Ground state of a quantum graph with one independent loop and eight Dirichlet ends

The wires are AB, AC, BC, CD, CE, DF, EG, FH, GI, HJ, IL, JK, JM, AO, BO, DO, EO, FO, GO, HO, IO of length 1. On each, the Hamiltonian is −d²/dx². At an end marked O, ψ = 0. At the vertices A to M, ψ is continuous and its outgoing slopes add up to zero. Bound the lowest level λ₁.

Bounds are rounded outwards (lower ones down, upper ones up), and the tabulated energies are rounded up. Gaps come from the printed bounds.

The total length is 21, and cutting HJ, IL, JK or JM would isolate a part from O, so rearrangement onto an interval with one free end gives λ₁ ≥ π²/1764 ≥ 0.00559.

The torsion function w solves −w″ = 1. Its vertex values, named after the vertices, obey Σ(own − neighbour's)/ℓ = Σℓ/2, summed over a vertex's wires, of lengths ℓ:

6A − 2B − 2C = 3
−2A + 6B − 2C = 3
−A − B + 4C − D − E = 2
−2C + 6D − 2F = 3
−2C + 6E − 2G = 3
−2D + 6F − 2H = 3
−2E + 6G − 2I = 3
−2F + 6H − 2J = 3
−2G + 6I − 2L = 3
−2H + 6J − 2K − 2M = 3
−2J + 2K = 1
−2I + 2L = 1
−2J + 2M = 1

So (A, B, C, D, E, F, G, H, I, J, K, L, M) = (52, 52, 65, 54, 50, 58, 46, 81, 49, 146, 159, 62, 159)/26.

wire | ℓ | w, with x from the first end | maximum | ∫w | ∫w²
AB | 1 | 2 + x/2 − x²/2 | 17/8 at x = 1/2 | 25/12 | 4.34
AC | 1 | 2 + x − x²/2 | 5/2 at C | 7/3 | 5.47
BC | 1 | 2 + x − x²/2 | 5/2 at C | 7/3 | 5.47
CD | 1 | 5/2 + x/13 − x²/2 | 2.503 at x = 1/13 | 2.372 | 5.64
CE | 1 | 5/2 − x/13 − x²/2 | 5/2 at C | 2.295 | 5.30
DF | 1 | 27/13 + 17x/26 − x²/2 | 2.291 at x = 17/26 | 2.237 | 5.01
EG | 1 | 25/13 + 9x/26 − x²/2 | 1.983 at x = 9/26 | 1.929 | 3.73
FH | 1 | 29/13 + 18x/13 − x²/2 | 81/26 at H | 2.756 | 7.66
GI | 1 | 23/13 + 8x/13 − x²/2 | 1.959 at x = 8/13 | 1.910 | 3.65
HJ | 1 | 81/26 + 3x − x²/2 | 73/13 at J | 4.449 | 20.31
IL | 1 | 49/26 + x − x²/2 | 31/13 at L | 2.218 | 4.94
JK | 1 | 73/13 + x − x²/2 | 159/26 at K | 232/39 | 35.41
JM | 1 | 73/13 + x − x²/2 | 159/26 at M | 232/39 | 35.41
AO | 1 | 2 − 3x/2 − x²/2 | 2 at A | 13/12 | 1.51
BO | 1 | 2 − 3x/2 − x²/2 | 2 at B | 13/12 | 1.51
DO | 1 | 27/13 − 41x/26 − x²/2 | 27/13 at D | 1.122 | 1.62
EO | 1 | 25/13 − 37x/26 − x²/2 | 25/13 at E | 1.045 | 1.40
FO | 1 | 29/13 − 45x/26 − x²/2 | 29/13 at F | 1.199 | 1.85
GO | 1 | 23/13 − 33x/26 − x²/2 | 23/13 at G | 0.968 | 1.20
HO | 1 | 81/26 − 34x/13 − x²/2 | 81/26 at H | 64/39 | 3.50
IO | 1 | 49/26 − 18x/13 − x²/2 | 49/26 at I | 40/39 | 1.35

For a positive function, the least value of −w″/w is a lower bound (Barta), so λ₁ ≥ 1/max w ≥ 0.1635. As a trial state, w gives λ₁ ≤ ∫w/∫w² ≈ 47.981/156.28, at most 0.3071.

Grounding one more vertex (ψ = 0 there) gives a lowest level of at most λ₂. The new torsion function peaks at 6.045 for A, 6.045 for B, 77/13 for C, 57/10 for D, 103/17 for E, 5 for F, 6.096 for G, 3 for H, 6.107 for I, 2.382 for J, 2.420 for K, 6.111 for L and 2.420 for M. With J grounded it has A = 2367/1220, B = 2367/1220, C = 726/305, D = 538/305, E = 229/122, F = 861/610, G = 534/305, H = 296/305, I = 572/305, K = 1/2, L = 1449/610, M = 1/2 and peaks on AC and on BC, so Barta gives λ₂ ≥ 0.419.

The energy of w is 47.981/156.28 ≈ 0.30702, and its variance is 21/156.28 − 0.30702² ≈ 0.04011. Temple's bound is 0.30702 − 0.04011/(0.419 − 0.30702), which leaves nothing. Each further step solves −v″ = w and replaces w by v. The table gives its energy and variance, and Temple's bound both with λ₂ ≥ 0.419 and with λ₂ ≥ 0.538, which an exact count of levels proves.

step | upper | variance | lower, with 0.419 | with 0.538 | smaller gap/upper | time so far
1 | 0.3071 | 0.04011 | no bound | 0.1333 | 57% | <1 ms
2 | 0.23304 | 0.00567 | 0.2025 | 0.2144 | 8.0% | 3 ms
3 | 0.21781 | 0.000975 | 0.2129 | 0.2147 | 1.4% | 6 ms
4 | 0.215263 | 0.000157 | 0.21449 | 0.21477 | 0.23% | 9 ms

With the bound on λ₂ at 2.50 times the last energy, this converges slowly. On a wire of length ℓ, a solution of energy k² is fixed by its end values, which allows an exact count. The number of levels below k² is Σ⌊kℓ/π⌋ plus the number of negative Gaussian pivots of the vertex matrix with diagonal Σ cot kℓ and off-diagonals −1/sin kℓ.

Here every kℓ is below π, so only the pivots count.

k | pivots, A to M | count
0.4634 | 6.00, 5.17, 5.35, 5.07, 4.89, 4.98, 4.97, 5.00, 5.00, 5.00, 1.00, 1.00, 0.00020 | 0
0.4635 | 6.00, 5.17, 5.35, 5.07, 4.89, 4.98, 4.97, 5.00, 5.00, 5.00, 1.00, 0.999, −0.00030 | 1

The count alone gives 0.214739 ≤ λ₁ ≤ 0.214833. The iteration's best lower bound is sharper, so in all 0.21477 ≤ λ₁ ≤ 0.214833.